6 repelling beads joined by 10 springs

Classical beads a to f move in three dimensions. Each of the springs ab, ac, ae, bc, be, cd, ce, cf, de, ef has the energy r²/2, and each of the 15 pairs of beads adds 1/r, r being their distance. Springs can cross. Enclose the lowest energy E₀.

Bounds are rounded outwards (lower ones down, upper ones up), the best c down, and energies in other dimensions up. Unless stated otherwise, gaps come from the printed bounds, and shares of the gap are rounded so that they add up.

For any w > 0, 1/r ≥ m(w) − wr²/2 with m = (3/2)w^(1/3), and equality at w = 1/r³. Giving each pair a weight w leaves Σ m(w) plus a quadratic form in the positions, with the matrix Ω = L − L(w), where L is the springs' graph Laplacian and L(w) that of the weights. So Ω ⪰ 0 proves E₀ ≥ Σ m(w).

Equal weights. The degrees are 3, 3, 5, 2, 5, 2, and det(λ − L) = λ(λ − 2)²(λ − 4)(λ − 6)². Its lowest nonzero root, 2, must cover the eigenvalue 6w of L(w), so w = 0.3333 (rounded down) and E₀ ≥ 15.60.

Paths. There are 10, 5 pairs at graph distances D = 1, 2. Try w = c/D³. By Cauchy–Schwarz a pair's r² is at most D times the sum of r² along a shortest path, so it loads each spring there by c/D², shared equally among such paths. The loads, divided by c, are
cd cf de ef: 1 + (3/2)/4 = 1.375
ac ae bc be: 1 + 1/4 = 1.25
ab ce: 1
Loads up to 1 keep Ω ⪰ 0, so c ≈ 0.7273. The unrounded c gives m ≈ 1.3489, 0.6745 and E₀ ≥ 16.86. Testing Ω directly allows c = 0.8, for 17.40.

Free weights. E is convex in the Gram matrix of the beads, so its minimum in 5 dimensions is easy to find, and its unrounded distances give the best w, here rounded down.
pairs | D | r | w | m | r in 3D
ab | 1 | 0.964 | 1.11 | 1.5531 | 0.94
ac ae bc be | 1 | 1.112 | 0.728 | 1.3494 | 1.12
cd cf de ef | 1 | 1.163 | 0.636 | 1.2900 | 1.16
ce | 1 | 0.849 | 1.63 | 1.7653 | 0.85
ad af bd bf | 2 | 1.859 | 0.155 | 0.8058 | 1.68–2.08
df | 2 | 1.687 | 0.208 | 0.8887 | 1.62
Ω has the diagonal 0.124, 0.124, 0.642, 0.21, 0.642, 0.21, and exact elimination finds only the positive pivots 0.124, 0.03, 0.01, 0.003, 0.003. So E₀ ≥ 17.987. Weights of 14 digits (<0.01 s) give 17.997, and with the best of 150 descents in 3D,
17.997 ≤ E₀ ≤ 18.039.

Relative to the upper bound, the gap is 14% with equal weights, 6.5% with paths, 3.5% with the best c and 0.23% with free weights. The relaxed optimum spans 4 dimensions (numerically), with Σx² = 2.53, 1.42, 0.465, 0.360 along its principal axes. The trial has Σx² = 2.72, 1.75, 0.358. Of the gap, from unrounded values, 1.0% is the quadratic form Ω, and the tangents lose 99.0%, led by the rows of ad (92.0%), df (3.5%) and ab (2.8%). The best energies found in 1D (21.228) and in 2D (18.407) obey the same bound.